Dicke model of 50 + 50 + 10 qubits with a direct dipole coupling

Qubits with Pauli matrices X, Y, Z form groups of N = 50, 50 and 10, and Σₛ sums over group s. They couple to an untruncated mode through q = a + a† and yₛ = ΣₛXᵢ/√Nₛ. In units of a's quantum,
H = a†a + 0.25Σ₁Zᵢ + 0.5Σ₂Zᵢ + 2Σ₃Zᵢ + 0.2qy₁ + 0.5qy₂ + 0.25qy₃ + 0.5y₁y₃.
Enclose the ground energy E over all spin sectors, and ⟨q²⟩.

Bounds are rounded outwards (lower ones down, upper ones up), and product states' energies are rounded up. Gaps come from the printed numbers.

With |A|² = A†A, a†a = |a − a†|²/4 + q²/4 − 1/2, so the commuting coordinates x = (q, y₁, y₂, y₃) have the potential xᵀKx/4, with K = [1, 0.4, 1, 0.5; 0.4, 0, 0, 1; 1, 0, 0, 0; 0.5, 1, 0, 0]. The qubits' splittings are Δ = 0.5, 1, 4. If each group were an oscillator (Holstein–Primakoff), the squared frequencies would be the eigenvalues of diag(1, 0.5, 1, 4)(K + diag(0, 0.5, 1, 4)), so z⁴ − 18.25z³ + 33.42z² − 2.19z − 0.73 = 0 and z ≈ −0.116, 0.197, 1.97, 16.2. A negative root means that ⟨X⟩ = 0 is unstable at large N, so there is no estimate. A product state with ⟨X⟩ = 0.628, 0.667, −0.1, and each mode in its best Gaussian state, gives E ≤ −58.987. Ritz's method on 4459 permutation-symmetric states about it gives E ≤ −59.125, a gain of C ≈ 0.138.

From below, subtract |A|²/4 for one operator A on each mode and each qubit, as if the ground state were a Gaussian in x.
For a: A = (a − a†) + 0.828q + 0.392y₁ + 0.742y₂ + 0.1y₃. Its commutator leaves (0.828 − 1)/2 = −0.086.
For a qubit of group 1: A = −icY + 0.802(X − y₁/√50) + (0.195q + 0.482y₁ − 0.172y₂ + 0.113y₃)/√50. Its own X has the weight 0.802 + (0.482 − 0.802)/50 = 0.7956, so c = 0.5/0.7956 ≈ 0.62846 makes the commutator supply 0.25Z. In the sum over the group, Σ(X − y/√N)² = N − y² and its cross terms cancel, so the group costs 50(c² + 0.802²)/4 ≤ 12.978.
For a qubit of group 2: A = −icY + 1.159(X − y₂/√50) + (0.484q − 0.226y₁ + 0.872y₂ − 0.007y₃)/√50. Its own X has the weight 1.159 + (0.872 − 1.159)/50 = 1.15326, so c = 1/1.15326 ≈ 0.86711, and the cost is 50(c² + 1.159²)/4 ≤ 26.19.
For a qubit of group 3: A = −icY + 2.008(X − y₃/√10) + (0.199q + 0.451y₁ − 0.024y₂ + 2.001y₃)/√10. Its own X has the weight 2.008 + (2.001 − 2.008)/10 = 2.0073, so c = 4/2.0073 ≈ 1.9927, and the cost is 10(c² + 2.008²)/4 ≤ 20.008.
Let W's rows be the linear forms in x that end each A. What is left of K is
K + diag(0, 0.802², 1.159², 2.008²) − WᵀW = [0.002534, 0.001069, 0.001892, 0.000354; 0.001069, 0.002739, −0.000064, 0.002301; 0.001892, −0.000064, 0.002173, −0.000636; 0.000354, 0.002301, −0.000636, 0.005245].
That is positive semidefinite, with the nonzero pivots 0.0025, 0.0023, 4.4e-4, 0.0032, so E ≥ −0.086 − 12.978 − 26.19 − 20.008 = −59.262.

With more digits, and with parts of W left out:
restriction | lower bound | gap/C | time
no x in the mode's A (adiabatic) | −59.527 | 2.9 | 20 ms
W diagonal | −60.747 | 12 | 20 ms
no q in the qubits' A | −59.401 | 2.0 | 20 ms
no y in the mode's A | −59.521 | 2.9 | 20 ms
no restriction | −59.252 | 0.92 | 20 ms

Re-optimized squares give H + 0.01q² ≥ −58.884 and H − 0.01q² ≥ −59.694. Subtracting E ≤ −59.125 and dividing shows 24.1 ≤ ⟨q²⟩ ≤ 56.9 in the ground state, where a's vacuum has 1.

With one thing changed, and C taken afresh in each row:
change | product state's ⟨X⟩ | its energy | oscillator estimate | E | gap/C
mode–qubit couplings × 0.25 | 0, 0, 0 | −57.50000 | −57.57616 | [−57.57560, −57.57530] | 0.0040
× 0.5 | 0, 0, 0 | −57.50000 | −57.61029 | [−57.60958, −57.60924] | 0.0031
× 0.75 | 0, 0, 0 | −57.50000 | −57.69158 | [−57.68963, −57.68866] | 0.0051
× 1.5 | 0.91, 0.953, 0.345 | −82.683 | unstable | [−82.839, −82.733] | 2.1
× 2 | 0.974, 0.987, 0.765 | −131.162 | unstable | [−131.263, −131.183] | 3.8
each N × 4 | 0.628, 0.667, −0.1 | −235.950 | unstable | [−236.215, −236.085] | 0.96
each N × 20 | 0.628, 0.667, −0.1 | −1179.751 | unstable | [−1180.016, −1179.886] | 0.96